Is Seidl's plan optimal for four electrons with a softened Coulomb repulsion?

On a continuous line, the unit cells from x = 0 to 13 have constant densities ρ = A 0.25, B 0.35, C 0.6, D 0.95, E 0.6, F 0.35, G 0.2, H 0.15, J 0.15, K 0.1, L 0.1, M 0.1, P 0.1. Pairs at distance d repel with w = 1/√(d² + 4). V is the least mean repulsion of any plan, a joint distribution of the 4 positions with density ρ.

Bounds on V are rounded outwards (lower ones down, upper ones up), and percentages come from the printed numbers. Numbers after “at least” are rounded down, and those after “within” up, as is the constant κ.

With ∫xρ = 18.2 and ∫x²ρ ≈ 115.93, the mean d² of a pair is at most (2/3)(115.93 − 331.24/4) ≈ 22.1, which would need a fixed centre of mass. As w is falling and convex in d², V ≥ 1.174.

The running totals of ρ are 0.25, 0.6, 1.2, 2.15, 2.75, 3.1, 3.3, 3.45, 3.6, 3.7, 3.8, 3.9, 4. Seidl's plan puts particles where they reach t, t + 1, t + 2 and t + 3, for t uniform in (0, 1), moving linearly through
t | positions | repulsion, at the unrounded positions
0 | 0, 2.67, 3.84, 5.71 | 1.766
0.1 | 0.4, 2.83, 3.95, 6 | 1.784
0.15 | 0.6, 2.92, 4, 6.25 | 1.776
0.2 | 0.8, 3, 4.08, 6.5 | 1.768
0.25 | 1, 3.05, 4.17, 6.75 | 1.761
0.3 | 1.14, 3.11, 4.25, 7 | 1.746
0.45 | 1.57, 3.26, 4.5, 8 | 1.680
0.6 | 2, 3.42, 4.75, 9 | 1.637
0.7 | 2.17, 3.53, 4.92, 10 | 1.572
0.75 | 2.25, 3.58, 5, 10.5 | 1.546
0.8 | 2.33, 3.63, 5.14, 11 | 1.513
0.9 | 2.5, 3.74, 5.43, 12 | 1.455
1 | 2.67, 3.84, 5.71, 13 | 1.404
Integrating over t gives V ≤ 1.64215. The plan would be optimal if w were convex in d, but w is concave below d ≈ 1.41. The tangent at d = 2.55 stays under w down to 0, and using it on that stretch makes w convex and gives V ≥ 1.61523. The two differ because neighbours come within 1.09.

A plan on cell centres becomes a continuous one, with the same distances, when all particles slide together across their cells. This one gives V ≤ 1.663:
probability | cells | d | repulsion, rounded
0.1 | ACEF | 2, 4, 5, 2, 3, 1 | 0.354 + 0.224 + 0.186 + 0.354 + 0.277 + 0.447 = 1.842
0.15 | ADDG | 3, 3, 6, 0, 3, 3 | 0.277 + 0.277 + 0.158 + 0.500 + 0.277 + 0.277 = 1.766
0.1 | BDEH | 2, 3, 6, 1, 4, 3 | 0.354 + 0.277 + 0.158 + 0.447 + 0.224 + 0.277 = 1.737
0.15 | BDEJ | 2, 3, 7, 1, 5, 4 | 0.354 + 0.277 + 0.137 + 0.447 + 0.186 + 0.224 = 1.625
0.1 | BDEK | 2, 3, 8, 1, 6, 5 | 0.354 + 0.277 + 0.121 + 0.447 + 0.158 + 0.186 = 1.543
0.05 | CCEG | 0, 2, 4, 2, 4, 2 | 0.500 + 0.354 + 0.224 + 0.354 + 0.224 + 0.354 = 2.010
0.05 | CCEH | 0, 2, 5, 2, 5, 3 | 0.500 + 0.354 + 0.186 + 0.354 + 0.186 + 0.277 = 1.857
0.05 | CDEL | 1, 2, 8, 1, 7, 6 | 0.447 + 0.354 + 0.121 + 0.447 + 0.137 + 0.158 = 1.664
0.05 | CDFL | 1, 3, 8, 2, 7, 5 | 0.447 + 0.277 + 0.121 + 0.354 + 0.137 + 0.186 = 1.522
0.1 | CDFM | 1, 3, 9, 2, 8, 6 | 0.447 + 0.277 + 0.108 + 0.354 + 0.121 + 0.158 = 1.465
0.1 | CDFP | 1, 3, 10, 2, 9, 7 | 0.447 + 0.277 + 0.098 + 0.354 + 0.108 + 0.137 = 1.421

For a lower bound, take any plan and round each coordinate up or down at random, independently and without bias, to a mesh of spacing h. That adds a variance of h²/6 on average, so if w″ ≤ κ the repulsion rises by at most κh²/6 for each pair, or κh² in all. Here w″ peaks at d² = 6, and κ = 0.0253 suffices. Whatever the plan, each cell's weight goes equally to its ends, giving node occupations m. So for any potential u on the nodes, the rounded plan costs at least the mesh bound, Σmu + min(repulsion − Σu), minimized over all their configurations. For h = 1, with an optimal u rounded:
x = 0, 1, 2, 3, 4, 5, 6, 7, 8, 9, 10, 11, 12, 13: m = 0.125, 0.3, 0.475, 0.775, 0.775, 0.475, 0.275, 0.175, 0.15, 0.125, 0.1, 0.1, 0.1, 0.05; u = 0.324, 0.481, 0.654, 0.804, 0.829, 0.742, 0.612, 0.455, 0.331, 0.229, 0.15, 0.089, 0.042, 0
Rounded down, Σmu is 2.4677 and the minimum is −0.8325, with particles at 3, 3, 5 and 10.

Finer meshes, with upper bounds from sliding plans across cells of side h (the best of which stands for V in gap/V), give
h | nodes | mesh bound | κh², rounded up | V ≥ | V ≤ | gap/V | time
1 | 14 | 1.635 | 0.026 | 1.609 | 1.663 | 3.3% | 0.01 s
1/2 | 27 | 1.6404 | 0.0064 | 1.6340 | 1.6480 | 0.85% | 0.03 s
1/4 | 53 | 1.6415 | 0.0016 | 1.6399 | 1.6436 | 0.23% | 0.2 s
1/8 | 105 | 1.64198 | 0.00040 | 1.64158 | 1.64240 | 0.050% | 3 s

The best of these bounds are 1.64158 ≤ V ≤ 1.64215, so Seidl's plan is within 0.035%, but not proved optimal. Changing the range in w = 1/√(d² + s), and taking the better of the mesh h = 1/8 and the bounds from Seidl's plan:
s | V ≥ | V ≤ | Seidl's plan | which is
0.25 | 2.2731 | 2.2732 | 2.2732 | optimal, as the tangent at d = 0.64 leaves w unchanged at all its distances
1 | 2.0601 | 2.0612 | 2.0612 | within 0.054%, but not proved optimal
9 | 1.33646 | 1.33681 | 1.33871 | too high by at least 0.14%
36 | 0.83909 | 0.83918 | 0.84267 | too high by at least 0.41%